A lower bound from overlapping impurity models for a C₁₃H₁₃ non-Kekulé triradical with one hexagon in the Hubbard model

The molecule is C₁₃H₁₃, with the SMILES [CH2]C=Cc1cc([CH2])cc(C([CH2])=C)c1. Its 13 carbons, numbered in that order, have one π orbital each, and the 13 bonds are 1–2–…–7, 8–9–10–11, 4–13, 6–8, 9–13 and 10–12. The Hamiltonian is H = −t Σ hᵢⱼ + U Σ nᵢ↑nᵢ↓, where hᵢⱼ = Σσ (c†ᵢσ cⱼσ + h.c.) hops along a bond. Here t = 1 and U = 3, so energies are in units of t.

We bound E₀, the lowest energy of this finite lattice model with 13 π electrons, by writing H as small impurity models plus free electrons.

Bounds are rounded outwards (lower ones down, upper ones up). Gaps and their percentages come from the printed numbers.

The Hückel levels are ±2.307, ±1.794, ±1.583, ±1.114, ±0.845 and 0 (three times), so 13 free electrons leave an open shell, with three in the three orbitals at 0. The best determinant found gives −7.537 and a matrix-product state of bond dimension 320 gives E₀ ≤ −8.551. The difference, 1.014, serves as the correlation energy.

Let P be the spin-summed density matrix of free electrons at a temperature τ. For τ = 0.5, the best of seven tried for single atoms, the chemical potential is 0.00 and the occupations, each rounded from its full value, are 1.98, 1.95, 1.92, 1.81, 1.69, 1.00 (×3), 0.31, 0.19, 0.08, 0.05 and 0.02. In P, atom i is tied to just one other orbital, its bath fᵢ ∝ Σ Pᵢⱼcⱼ over j ≠ i. Since 3n↑n↓ = 1.5(n − 1)² + 1.5(n − 1), we take from H, for each atom, the two-orbital piece 1.5(nᵢ − 1)² − vΣσ(c†ᵢσfᵢσ + h.c.), with fᵢ normalized. What remains has no interaction, and the lowest energies of all the parts add up to a lower bound, although the fᵢ overlap. A piece's lowest energy is 0.75 − √(0.5625 + 4v²). Below, fᵢ is row i of 100P, rounded and without its smallest entries, for the first of the equivalent atoms; v is tuned; and the slack is the piece's mean in the symmetry-averaged trial state less its bound.

atoms | fᵢ ∝ | v | energy ≥ | slack
1 | 65c₂ − 9c₄ | 0.36 | −0.2897 | 0.087
2 | 65c₁ + 55c₃ − 8c₅ − 8c₁₃ + 3c₈ | 0.68 | −0.8031 | 0.071
3 | 55c₂ + 49c₄ − 6c₉ − 5c₆ | 0.45 | −0.4216 | 0.159
4 | 52c₅ + 51c₁₃ + 49c₃ − 14c₈ − 9c₁ − 7c₇ − 4c₁₀ | 0.72 | −0.8737 | 0.092
5 | 52c₄ + 50c₆ − 14c₉ − 8c₂ + 3c₁₁ + 3c₁₂ | 0.37 | −0.3037 | 0.134
6 | 57c₇ + 50c₅ + 50c₈ − 13c₁₃ − 5c₃ − 4c₁₀ | 0.93 | −1.2556 | 0.104
7 | 57c₆ − 7c₄ − 7c₉ | 0.31 | −0.2231 | 0.120
8 | 53c₉ + 50c₆ − 14c₄ − 8c₁₁ − 8c₁₂ + 3c₂ | 0.39 | −0.3321 | 0.125
9 | 53c₈ + 53c₁₃ + 40c₁₀ − 14c₅ − 7c₇ − 6c₃ | 0.66 | −0.7682 | 0.094
10 | 57c₁₁ + 57c₁₂ + 40c₉ − 4c₄ − 4c₆ | 0.86 | −1.1265 | 0.107
11, 12 | 57c₁₀ − 8c₈ − 8c₁₃ + 3c₅ | 0.28 | −0.1861 | 0.097
13 | 53c₉ + 51c₄ − 13c₆ − 8c₂ − 8c₁₁ − 8c₁₂ | 0.42 | −0.3761 | 0.122

The 13 pieces add up to at least −7.1456. H's one-body matrix less theirs has eigenvalues e = ±0.9205, ±0.4157, ±0.2189, ±0.0153, ±0.0021 and 0 (three times), and the remainder is Σ e(n − 1) over those orbitals. With 13 electrons Σ e(n − 1) is at least −3.145, so E₀ ≥ −3.145 − 7.1456 = −10.2906. The 13 pieces' slacks add up to 1.409, which is 81% of the 1.7396 between this and the upper bound.

With P unrounded, τ sets how far the baths reach. A piece can also be a bond with its baths (orthogonalized to it and each other), any one-body terms and tuned shares of U. Each bound is found and verified in about 0.2 s for atoms and 1.1 s for bonds, and gaps are shares of the correlation energy.

τ | neighbours' share of Σ Pᵢⱼ², i ≠ j | E₀ ≥ from 13 atoms | gap | E₀ ≥ from 13 bonds | gap
0.1 | 92% | −10.487 | 191% | −9.365 | 80%
0.2 | 93% | −10.459 | 188% | −9.350 | 79%
0.3 | 94% | −10.385 | 181% | −9.303 | 74%
0.5 | 97% | −10.281 | 171% | −9.196 | 64%
0.7 | 98% | −10.298 | 172% | −9.130 | 57%
1 | 99% | −10.387 | 181% | −9.114 | 56%
2 | 99.9% | −10.552 | 197% | −9.251 | 69%

Without baths, the bounds and gaps are −15.285 (664%) for atoms, −13.170 (456%) for bonds, −10.944 (236%) for triples and −9.469 (91%) for connected sets of four. At best, −9.114 ≤ E₀ ≤ −8.551. At other U, the best of those temperatures give:

U | best determinant | E₀ ≤ | τ | E₀ ≥ from atoms | gap | τ | E₀ ≥ from bonds | gap
0.5 | −13.8294 | −13.8764 | 0.1 | −14.2850 | 869% | 0.1 | −13.9978 | 258%
1 | −12.403 | −12.585 | 0.2 | −13.339 | 414% | 0.3 | −12.835 | 137%
2 | −9.722 | −10.348 | 0.3 | −11.670 | 211% | 0.7 | −10.802 | 73%
4 | −5.999 | −7.149 | 1 | −9.107 | 170% | 1 | −7.766 | 54%
8 | −3.184 | −4.089 | 2 | −5.858 | 195% | 2 | −4.611 | 58%